The order of the low levels of He₂H₃⁵⁺ (trigonal bipyramid, R = 1 bohr)

Two electrons move in the continuum around fixed nuclei: He(1) and He(2) are the poles of a trigonal bipyramid with every edge R, and H(1), H(2) and H(3) go round its equator, where R = 1. In atomic units Ĥ = h₁ + h₂ + 1/r₁₂, with h = −∇²/2 − 2/r_He(1) − 2/r_He(2) − 1/r_H(1) − 1/r_H(2) − 1/r_H(3). Energies omit the nuclear repulsion, 3·1/1 + 6·2/1 + 4/1.633 ≈ 17.449. The point group is D3h, with He(1) at (0, 0, 0.82) and H(1) at (0.58, 0, 0) and the others placed by symmetry. Levels are numbered 1¹A₁′, 2¹A₁′, … in each sector. How much of their order can be proved?

Bounds are rounded outwards (lower ones down, upper ones up). Gaps come from the printed numbers.

The states of h below −1.21 are counted by the eigenvalues above 1 of its Birman–Schwinger kernel. Expanding that in 1925 Sturmians, with a bound on the rest, shows that eigenvalue number 30 is at most 0.956, so there are only 29: 6×a₁′ + 4×a₂″ + 6×e′ + 3×e″ + a₂′. Gaussian orbitals |i⟩ approximate those, and 2×a₁′ + 2×a₂″ + e″ + e′ more allow for correlation. Bounds on their residuals prove h ≥ Σ eᵢ|i⟩⟨i| − 1.21(1 − P), where P projects on all 37. These are the main ones used below, with their radius about the centre of charge, their mean inverse distance from each kind of centre (which shows where they sit) and their e:

orbital | √⟨r²⟩ | ⟨1/r_He(1)⟩ | ⟨1/r_H(1)⟩ | e
1a₁′ | 0.806 | 1.31 | 1.33 | −7.133
1a₂″ | 1.04 | 1.56 | 0.98 | −5.601
1e′ | 1.15 | 0.86 | 1.12 | −4.240
2a₁′ | 1.33 | 1.15 | 0.95 | −3.532
3a₁′ | 1.8 | 0.70 | 0.69 | −2.998
1e″ | 1.7 | 0.72 | 0.68 | −2.638
2e′ | 1.8 | 0.59 | 0.69 | −2.419
2a₂″ | 2.3 | 0.64 | 0.53 | −2.416
3e′ | 2.5 | 0.49 | 0.57 | −2.125

Without repulsion a configuration has its bare energy, the sum of its e. A state with an electron outside P is only known to lie above −7.133 − 1.21 = −8.343, a ceiling on every bound from these orbitals. Bazley's projection restores part of the repulsion: by Cauchy–Schwarz, 1/r₁₂ is at least the operator that is (Q r₁₂ Q)⁻¹ on a set Q of configurations and 0 elsewhere, so that replacement lowers every level. Here Q holds all 1369 products, and the true Ĥ in the same space gives upper bounds (43 s). Each gap is relative to the level's distance below the one-electron ion at −7.132.

level | leading configuration (uncertified) | its bare energy | lower | upper | gap
1¹A₁′ | (1a₁′)² 98% | −7.133 − 7.133 = −14.266 | −13.168 | −13.107 | 1.0%
1³A₂″ | 1a₁′ 1a₂″ over 99% | −7.133 − 5.601 = −12.734 | −11.985 | −11.972 | 0.27%
1¹A₂″ | 1a₁′ 1a₂″ 97% | −7.133 − 5.601 = −12.734 | −11.523 | −11.434 | 2.1%
1³E′ | 1a₁′ 1e′ 99% | −7.133 − 4.240 = −11.373 | −10.617 | −10.588 | 0.84%
1¹E′ | 1a₁′ 1e′ 97% | −7.133 − 4.240 = −11.373 | −10.430 | −10.341 | 2.8%
2¹A₁′ | (1a₂″)² 79% | −5.601 − 5.601 = −11.202 | −10.305 | −10.258 | 1.5%
1³A₁′ | 1a₁′ 2a₁′ 97% | −7.133 − 3.532 = −10.665 | −9.916 | −9.890 | 0.94%
3¹A₁′ | 1a₁′ 2a₁′ 70% | −7.133 − 3.532 = −10.665 | −9.692 | −9.598 | 3.8%
2³A₁′ | 1a₁′ 3a₁′ 97% | −7.133 − 2.998 = −10.131 | −9.540 | −9.522 | 0.75%
4¹A₁′ | 1a₁′ 3a₁′ 82% | −7.133 − 2.998 = −10.131 | −9.468 | −9.418 | 2.2%
1¹E″ | 1a₁′ 1e″ 61% | −7.133 − 2.638 = −9.771 | −9.238 | −9.224 | 0.67%
1³E″ | 1a₁′ 1e″ 78% | −7.133 − 2.638 = −9.771 | −9.183 | −9.160 | 1.1%
2³E″ | 1a₂″ 1e′ 79% | −5.601 − 4.240 = −9.841 | −9.077 | −9.048 | 1.5%
2³A₂″ | 1a₁′ 2a₂″ 97% | −7.133 − 2.416 = −9.549 | −9.055 | −9.044 | 0.58%
2¹A₂″ | 1a₁′ 2a₂″ 95% | −7.133 − 2.416 = −9.549 | −9.025 | −9.001 | 1.3%
2³E′ | 1a₁′ 2e′ 97% | −7.133 − 2.419 = −9.552 | −8.984 | −8.962 | 1.2%
2¹E′ | 1a₁′ 2e′ 95% | −7.133 − 2.419 = −9.552 | −8.976 | −8.950 | 1.4%
2¹E″ | 1a₂″ 1e′ 59% | −5.601 − 4.240 = −9.841 | −8.960 | −8.887 | 4.2%
3³E′ | 1a₁′ 3e′ 96% | −7.133 − 2.125 = −9.258 | −8.811 | −8.778 | 2.0%
3¹E′ | 1a₁′ 3e′ 92% | −7.133 − 2.125 = −9.258 | −8.788 | −8.728 | 3.8%

The same calculation puts every other level at −8.521 or above, so exactly 6·1 + 5·2 + 4·3 + 5·6 = 58 states lie lower, counting each level's spin and spatial degeneracy. The proved order is 1¹A₁′ < 1³A₂″ < 1¹A₂″ < 1³E′ < 1¹E′ < 2¹A₁′ < 1³A₁′ < 3¹A₁′ < 2³A₁′ < 4¹A₁′ < 1¹E″ < 1³E″ < {2³E″, 2³A₂″} < 2¹A₂″ < {2³E′, 2¹E′, 2¹E″} < {3³E′, 3¹E′}, with chains of overlapping enclosures in braces. Within braces, 2³E′ lies below 2¹E″. Repulsion puts 2¹A₂″ below 2¹E″, although 1a₁′ 2a₂″ starts 0.292 above 1a₂″ 1e′.

Separate Temple–Lehmann bounds with correlated Gaussians narrow 1¹A₁′ to [−13.113871, −13.113613], 1³A₂″ to [−11.972901, −11.972730], 1¹A₂″ to [−11.443754, −11.443320], 2¹A₁′ to [−10.2648, −10.2624], 3¹A₁′ to [−9.6174, −9.6122] and 4¹A₁′ to [−9.4325, −9.4265].

Where one configuration makes up at least half of both a triplet and a singlet of the same symmetry, the best of these enclosures test Hund's rule. The means are those of the pure configuration in each spin:

configuration | levels | ⟨r₁₂⟩ | ⟨1/r₁₂⟩ | singlet − triplet | lower level
1a₁′ 1a₂″ | 1³A₂″, 1¹A₂″ | 1.46, 0.948 | 0.776, 1.39 | [0.528976, 0.529581] | triplet
1a₁′ 1e′ | 1³E′, 1¹E′ | 1.43, 1.18 | 0.804, 1.10 | [0.158, 0.276] | triplet
1a₁′ 2a₁′ | 1³A₁′, 3¹A₁′ | 1.45, 1.38 | 0.803, 1.05 | [0.2726, 0.3038] | triplet
1a₁′ 3a₁′ | 2³A₁′, 4¹A₁′ | 1.85, 1.81 | 0.624, 0.731 | [0.0895, 0.1135] | triplet
1a₁′ 1e″ | 1³E″, 1¹E″ | 1.78, 1.76 | 0.661, 0.724 | [−0.078, −0.041] | singlet
1a₂″ 1e′ | 2³E″, 2¹E″ | 1.46, 1.44 | 0.788, 0.873 | [0.088, 0.190] | triplet
1a₁′ 2a₂″ | 2³A₂″, 2¹A₂″ | 2.25, 2.24 | 0.526, 0.590 | [0.019, 0.054] | triplet
1a₁′ 2e′ | 2³E′, 2¹E′ | 1.89, 1.87 | 0.618, 0.654 | [−0.014, 0.034] | undecided
1a₁′ 3e′ | 3³E′, 3¹E′ | 2.43, 2.42 | 0.494, 0.549 | [−0.010, 0.083] | undecided